Kerr modes with pair hopping on a graph of five sites and five bonds

The a are boson annihilation operators, with no limit on the numbers n = a†a. Enclose the lowest eigenvalue E₀ of
  (a) H = −4a₁†a₁ − 2a₃†a₃ + 10a₁†²a₁² + 10a₂†²a₂² + 9a₃†²a₃² + 10a₄†²a₄² + 9a₅†²a₅² − (6a₁² + 3a₂² + 12a₃² + 3a₄² + 3a₅² + 2a₂†²a₁² + a₃†²a₂² + a₄†²a₂² + a₅†²a₂² + a₅†²a₄² + h.c.)
  (b) H = 4a₁†a₁ + 4a₂†a₂ + 4a₃†a₃ − 8a₄†a₄ − 8a₅†a₅ + 6a₁†²a₁² + 5a₂†²a₂² + 6a₃†²a₃² + 5a₄†²a₄² + 5a₅†²a₅² − (2a₁² + 6a₂² + 2a₃² + 12a₄² + 12a₅² + a₂†²a₁² + a₃†²a₂² + a₄†²a₂² + a₅†²a₂² + a₅†²a₄² + h.c.)
  (c) H = −4a₁†a₁ − 4a₂†a₂ − 4a₃†a₃ + a₄†a₄ + a₅†a₅ + 10a₁†²a₁² + 9a₂†²a₂² + 10a₃†²a₃² + 10a₄†²a₄² + 10a₅†²a₅² − (12a₁² + 4a₂² + 12a₃² + 4a₄² + 4a₅² + 2a₂†²a₁² + 2a₃†²a₂² + 2a₄†²a₂² + 2a₅†²a₂² + a₅†²a₄² + h.c.)

Bounds are rounded outwards (lower ones down, upper ones up). Percentages come from the rounded numbers as printed.

(a) With |A|² = A†A, put each term that changes the n's into a square:
  2|a₁² − a₂²|² = 2a₁†²a₁² + 2a₂†²a₂² − (2a₂†²a₁² + h.c.)
  (1/2)|2a₂² − a₃²|² = 2a₂†²a₂² + (1/2)a₃†²a₃² − (a₃†²a₂² + h.c.)
  |a₂² − a₄²|² = a₂†²a₂² + a₄†²a₄² − (a₄†²a₂² + h.c.)
  |a₂² − a₅²|² = a₂†²a₂² + a₅†²a₅² − (a₅†²a₂² + h.c.)
  |a₄² − a₅²|² = a₄†²a₄² + a₅†²a₅² − (a₅†²a₄² + h.c.)
  6|−1 + a₁²|² = 6 + 6a₁†²a₁² − (6a₁² + h.c.)
  (1/4)|−3 + 4a₂²|² = 9/4 + 4a₂†²a₂² − (3a₂² + h.c.)
  2|−3 + 2a₃²|² = 18 + 8a₃†²a₃² − (12a₃² + h.c.)
  (3/2)|−1 + 2a₄²|² = 3/2 + 6a₄†²a₄² − (3a₄² + h.c.)
  (3/2)|−1 + 2a₅²|² = 3/2 + 6a₅†²a₅² − (3a₅² + h.c.)
Since a†²a² = n(n − 1), what is left is −117/4 and a function of each whole number n:
  2n₁(n₁ − 1) − 4n₁ ≥ −4, at n₁ = 1
  nothing on site 2
  (1/2)n₃(n₃ − 1) − 2n₃ ≥ −3, at n₃ = 2
  2n₄(n₄ − 1) ≥ 0, at n₄ = 0
  n₅(n₅ − 1) ≥ 0, at n₅ = 0
The squares are nonnegative, so adding all this gives E₀ ≥ −145/4 = −36.25.

For an upper bound, take coherent states with α = (1, 0.8, 1.2, 0.6, 0.6), which replace each a and a† by its α. Then ⟨H⟩ = −4 − 2·1.44 + 10 + 10·0.4096 + 9·2.0736 + 10·0.1296 + 9·0.1296 − 12 − 6·0.64 − 24·1.44 − 6·0.36 − 6·0.36 − 4·0.64 − 2·0.9216 − 2·0.2304 − 2·0.2304 − 2·0.1296 = −31.9632.

Hence −36.25 ≤ E₀ ≤ −31.9632, a gap of 13% of the trial energy's depth below the vacuum (at 0).

(b) Take
  (1/2)|2a₁² − a₂²|² = 2a₁†²a₁² + (1/2)a₂†²a₂² − (a₂†²a₁² + h.c.)
  (1/2)|a₂² − 2a₃²|² = (1/2)a₂†²a₂² + 2a₃†²a₃² − (a₃†²a₂² + h.c.)
  (1/6)|3a₂² − 2a₄²|² = (3/2)a₂†²a₂² + (2/3)a₄†²a₄² − (a₄†²a₂² + h.c.)
  (1/6)|3a₂² − 2a₅²|² = (3/2)a₂†²a₂² + (2/3)a₅†²a₅² − (a₅†²a₂² + h.c.)
  |a₄² − a₅²|² = a₄†²a₄² + a₅†²a₅² − (a₅†²a₄² + h.c.)
  |−1 + 2a₁²|² = 1 + 4a₁†²a₁² − (2a₁² + h.c.)
  |−6 + a₂²|² = 36 + a₂†²a₂² − (6a₂² + h.c.)
  |−1 + 2a₃²|² = 1 + 4a₃†²a₃² − (2a₃² + h.c.)
  (12/5)|−5 + a₄²|² = 60 + (12/5)a₄†²a₄² − (12a₄² + h.c.)
  (12/5)|−5 + a₅²|² = 60 + (12/5)a₅†²a₅² − (12a₅² + h.c.)
What is left is −158 and
  4n₁ ≥ 0, at n₁ = 0
  4n₂ ≥ 0, at n₂ = 0
  4n₃ ≥ 0, at n₃ = 0
  (14/15)n₄(n₄ − 1) − 8n₄ ≥ −64/3, at n₄ = 5
  (14/15)n₅(n₅ − 1) − 8n₅ ≥ −64/3, at n₅ = 5
So E₀ ≥ −602/3 ≥ −200.6667.

For an upper bound, take coherent states with α = (0.6, 1.6, 0.6, 2.2, 2.2). Then ⟨H⟩ = 4·0.36 + 4·2.56 + 4·0.36 − 8·4.84 − 8·4.84 + 6·0.1296 + 5·6.5536 + 6·0.1296 + 5·23.4256 + 5·23.4256 − 4·0.36 − 12·2.56 − 4·0.36 − 24·4.84 − 24·4.84 − 2·0.9216 − 2·0.9216 − 2·12.3904 − 2·12.3904 − 2·23.4256 = −161.76.

Hence −200.6667 ≤ E₀ ≤ −161.76, a gap of 24% of the trial energy's depth below the vacuum (at 0).

(c) Take
  2|a₁² − a₂²|² = 2a₁†²a₁² + 2a₂†²a₂² − (2a₂†²a₁² + h.c.)
  2|a₂² − a₃²|² = 2a₂†²a₂² + 2a₃†²a₃² − (2a₃†²a₂² + h.c.)
  |a₂² − 2a₄²|² = a₂†²a₂² + 4a₄†²a₄² − (2a₄†²a₂² + h.c.)
  |a₂² − 2a₅²|² = a₂†²a₂² + 4a₅†²a₅² − (2a₅†²a₂² + h.c.)
  |a₄² − a₅²|² = a₄†²a₄² + a₅†²a₅² − (a₅†²a₄² + h.c.)
  (3/7)|−7 + 4a₁²|² = 21 + (48/7)a₁†²a₁² − (12a₁² + h.c.)
  2|−2 + a₂²|² = 8 + 2a₂†²a₂² − (4a₂² + h.c.)
  (3/7)|−7 + 4a₃²|² = 21 + (48/7)a₃†²a₃² − (12a₃² + h.c.)
  (1/5)|−4 + 5a₄²|² = 16/5 + 5a₄†²a₄² − (4a₄² + h.c.)
  (1/5)|−4 + 5a₅²|² = 16/5 + 5a₅†²a₅² − (4a₅² + h.c.)
What is left is −282/5 and
  (8/7)n₁(n₁ − 1) − 4n₁ ≥ −40/7, at n₁ = 2
  n₂(n₂ − 1) − 4n₂ ≥ −6, at n₂ = 2
  (8/7)n₃(n₃ − 1) − 4n₃ ≥ −40/7, at n₃ = 2
  n₄ ≥ 0, at n₄ = 0
  n₅ ≥ 0, at n₅ = 0
So E₀ ≥ −2584/35 ≥ −73.8286.

For an upper bound, take coherent states with α = (1.4, 1.4, 1.4, 0.8, 0.8). Then ⟨H⟩ = −4·1.96 − 4·1.96 − 4·1.96 + 0.64 + 0.64 + 10·3.8416 + 9·3.8416 + 10·3.8416 + 10·0.4096 + 10·0.4096 − 24·1.96 − 8·1.96 − 24·1.96 − 8·0.64 − 8·0.64 − 4·3.8416 − 4·3.8416 − 4·1.2544 − 4·1.2544 − 2·0.4096 = −64.2288.

Hence −73.8286 ≤ E₀ ≤ −64.2288, a gap of 15% of the trial energy's depth below the vacuum (at 0).